Stark shift of 3-cyanothiophene at 5 kV/cm

Treat 3-cyanothiophene (SMILES N#Cc1ccsc1) as a rigid rotor with principal axes a, b and c, ignoring nuclear spin. Its calculated dipole (B3LYP/def2-SVPD) is 4.29 D along the a axis and 0.57 D along the b axis. With no angular momentum about the field, a state is a function of the field's direction n = (x, y, z) in the frame (a, b, c). In GHz, with its rounded rotational constants, a coupling of 0.5034 per D·kV/cm and L = −i n×∇ on the unit sphere,

H = 7.04 L_x² + 1.48 L_y² + 1.22 L_z² − 10.8x − 1.4y.

Bound its lowest eigenvalue E, and how well 5 kV/cm orients the dipole. All claims are about this model, not about experiment.

Bounds, including derived ones and any figure marked "at least", are rounded outwards (lower ones down, upper ones up), and the field term's minimum is rounded down. Gaps and percentages come from the printed bounds.

The field term alone gives E ≥ −10.8904. To use the kinetic energy, take Barta's bound E ≥ min Hψ/ψ with ψ = exp(k·n). The linear part of this local energy is (2.7k_x − 10.8)x + (8.26k_y − 1.4)y, when k_z = 0, and the rest is −7.04(n×k)_x² − 1.48(n×k)_y² − 1.22(n×k)_z². Cancelling the linear part, with k ≈ (4, 0.169, 0), proves E ≥ −23.9, worse than before. The better choice k = (1.66, 0.11, 0) has

Hψ/ψ ≈ −6.318x − 0.4914y − 0.0148x² + 0.4455xy − 3.3618y² − 4.1635z².

Add 4.164(x² + y² + z² − 1), which is zero, and complete the squares:

4.149(x + 0.05369y − 0.7613)² + 0.7902(y − 0.0963)² + 0.000528z² − 6.5764.

Done in exact fractions, this gives E ≥ −6.577.

From above, k = (2, 0.13, 0) has |⟨n⟩| = coth 2|k| − 1/(2|k|) = 0.751186, with |k| = 2.00422, and energy (0.751186/2.00422)(1.35·2² + 4.13·0.13² − 10.8·2 − 1.4·0.13). Hence E ≤ −6.113.

For a convergent ladder, keep the spherical harmonics up to J, and within the rest replace the field term by its minimum, about −10.8904. That lowers H and leaves only shell J + 1 coupled; higher shells lie above 1.22(J + 2)(J + 3) − 10.8904. At J = 0 the coupled levels solve E = −10.8²/[3(−8.19 − E)] − 1.4²/[3(−2.63 − E)], the rest of shell 1 lies at −2.37, and the bound is the least of all these.

J | lower | Ritz (upper) | gap/|E| | time
0 | −12 | 0 | 196% | 6 ms
1 | −8.1 | −5.0 | 51% | 7 ms
2 | −6.25 | −6.02 | 3.7% | 6 ms
3 | −6.1389 | −6.1316 | 0.12% | 10 ms
4 | −6.13653 | −6.13640 | 0.0021% | 9 ms
5 | −6.1365007 | −6.1364994 | 2.1×10⁻⁵% | 9 ms
6 | −6.1365005 | −6.1365004 | 1.6×10⁻⁶% | 10 ms

So the exponentials miss E by 7.2% from below and 0.38% from above, and the ladder passes them at J = 2 and J = 3. Second-order perturbation theory, −(10.8²/2.7 + 1.4²/8.26)/3 = −14.48, is too low by at least 8.3. Harmonic libration about the field, with quanta 5.155 and 5.851, gives half their sum less 10.8904, or −5.387, too high by at least 0.74. Taken alone, the dipole along a gives [−6.1026, −6.1025] and the dipole along b gives [−0.078629, −0.078628]; their sum is too low by at least 0.044.

E is concave in the field, and its slope against the relative field is −√(10.8² + 1.4²)⟨cos⟩, for the angle between dipole and field. At 4.95 and 5.05 kV/cm it is at least −6.05527 and −6.21788, against at most −6.1365 midway. So (−6.05527 + 6.1365)/0.01 ≤ √(10.8² + 1.4²)⟨cos⟩ ≤ (−6.1365 + 6.21788)/0.01, and for 3-cyanothiophene ⟨cos⟩ lies in [0.7458, 0.7473]. The last Ritz state has ⟨n⟩ = (0.747, 0.049, 0), uncertified, for a dipole along (0.992, 0.129, 0). The next eigenvalue of this H, 2.7 above E without a field, lies in [2.885777, 2.885779] by the last row's matrices, which is 9.02227 to 9.02228 above it.

Gaps and ratios use the printed bounds unless stated. Intermediate decimals and uncertified values are each rounded from full precision. The comparisons with E use the table's best bounds, which are tighter than the worked exponentials'.